An exciton in a polarizable monolayer in a magnetic field

The Rytova–Keldysh attraction with screening length r₀ = 0.5 is v = ∫₀^∞ e^(−t) dt/√(r² + 0.25t²). In excitonic units the relative motion in the continuum plane has H = −½∇² + V, with V = −v + 0.125r² for equal masses and zero pseudomomentum in a field B = 1. Enclose E, the lowest level with angular momentum m = 2.

Bounds are rounded outwards (lower ones down, upper ones up), and coefficients so as to lower each tangent and raise the parabola. Gaps and percentages come from the printed numbers.

On radial functions, with measure r dr, H = −½(d²/dr² + (1/r)d/dr) + 2/r² + V. Near 0, v ≈ 2 ln(0.5615/r) + 4r, and far out v ≈ 1/r − 0.25/r³. Since V ≥ −1/r, the Coulomb level with no nodes, n = 5/2, gives E ≥ −1²/(2·2.5²) = −2/25. V is convex in 1/r, so it lies above its tangent at r = 2, 1.464 − 2.885/r. Hence E ≥ 1.464 − 2.885²/(2·2.5²) ≥ 0.798. V is concave in r², so it lies below the parabola −0.6157 + 0.1622r² that touches at r = 2.3. Its frequency is ω = √0.3244, so E ≤ −0.6157 + 3ω ≤ 1.093.

The positive function ψ = r² (r + 23)^(276) exp(−12.23r) has
  Hψ/ψ = V − 74.78645 + 0.575/r + 3405.48/(r + 23) − 37950/(r + 23)².
Interval arithmetic shows that this exceeds 1.01 everywhere, so by Barta's theorem E does too.
Some values, each from the unrounded v:
r | r·v | V | tangent | parabola | Hψ/ψ
0.07 | 0.309 | −4.41 | −39.8 | −0.615 | 5.33
0.2 | 0.538 | −2.68 | −13.0 | −0.609 | 1.68
0.5 | 0.755 | −1.48 | −4.31 | −0.575 | 1.08
1 | 0.881 | −0.756 | −1.42 | −0.454 | 1.04
2 | 0.955 | 0.0226 | 0.0215 | 0.0331 | 1.02
3 | 0.977 | 0.799 | 0.502 | 0.844 | 1.05
5 | 0.991 | 2.93 | 0.887 | 3.44 | 1.47
10 | 0.998 | 12.4 | 1.18 | 15.6 | 6.02

Temple's E ≥ ⟨H⟩ − variance/(ρ − ⟨H⟩) needs a floor ρ under all but one level of m = 2. The tangent at r = 2.5, with n = 7/2, gives 2.322 − 4.823²/(2·3.5²) ≥ 1.372. Counting nodes in a staircase below V gives ρ = 2.05. The trial φ = r² (1 + 1.7r)exp(−1.7r) has Hφ = r² (8.67 − 2.4565r)exp(−1.7r) + Vφ, so ⟨H⟩ ≈ 0.8670 − 0.4908 + 0.7007 = 1.0769, the first term being kinetic, with variance 0.0969. Subtracting 0.0969/0.973 gives E ≥ 0.977.

Lehmann's and Ritz's bounds from r² (1 + αr)exp(−αr), with a geometric sequence of α chosen afresh in each row. The moments (uncertified) are Ritz's, and the variance is that of the mixture with the highest Temple bound. Gaps are relative to the last ⟨v⟩.
functions | first α | ratio | ⟨r⟩ | ⟨v⟩ | variance | lower | upper | gap/⟨v⟩ | seconds, given the α
1 | 1.7 | – | 2.22 | 0.491 | 0.097 | 0.977 | 1.077 | 0.21 | 0.005
2 | 2 | 1.2 | 2.20 | 0.482 | 0.031 | 1.018 | 1.047 | 0.060 | 0.006
3 | 2.3 | 1.2 | 2.17 | 0.485 | 0.018 | 1.027 | 1.040 | 0.027 | 0.008
5 | 2 | 1.2 | 2.17 | 0.483 | 0.011 | 1.0329 | 1.0373 | 0.0091 | 0.01
8 | 2 | 1.2 | 2.18 | 0.482 | 1.7e-4 | 1.03610 | 1.03626 | 3.3e-4 | 0.01
12 | 0.9 | 1.2 | 2.18 | 0.482 | 2.6e-5 | 1.036210 | 1.036230 | 4.1e-5 | 0.02
17 | 0.5 | 1.2 | 2.18 | 0.482 | 9.2e-7 | 1.03622711 | 1.03622799 | 1.8e-6 | 0.03

So 1.03622711 ≤ E ≤ 1.03622799. Half of the variance comes from r < 2.5 with one function, and from r < 5.0 with 17. Relative to ⟨v⟩, the earlier lower bounds fall short of the best upper one by 232% (Coulomb), 49% (tangent) and 5.4% (Barta).

Varying B:
B | tangent | parabola | lower | upper
0.35 | 0.1557 | 0.2725 | 0.23137 | 0.23138
0.7 | 0.485 | 0.7038 | 0.65299 | 0.65301
1 | 0.798 | 1.093 | 1.03622 | 1.03623
1.4 | 1.22 | 1.628 | 1.56347 | 1.56349
2.8 | 2.793 | 3.557 | 3.47975 | 3.47990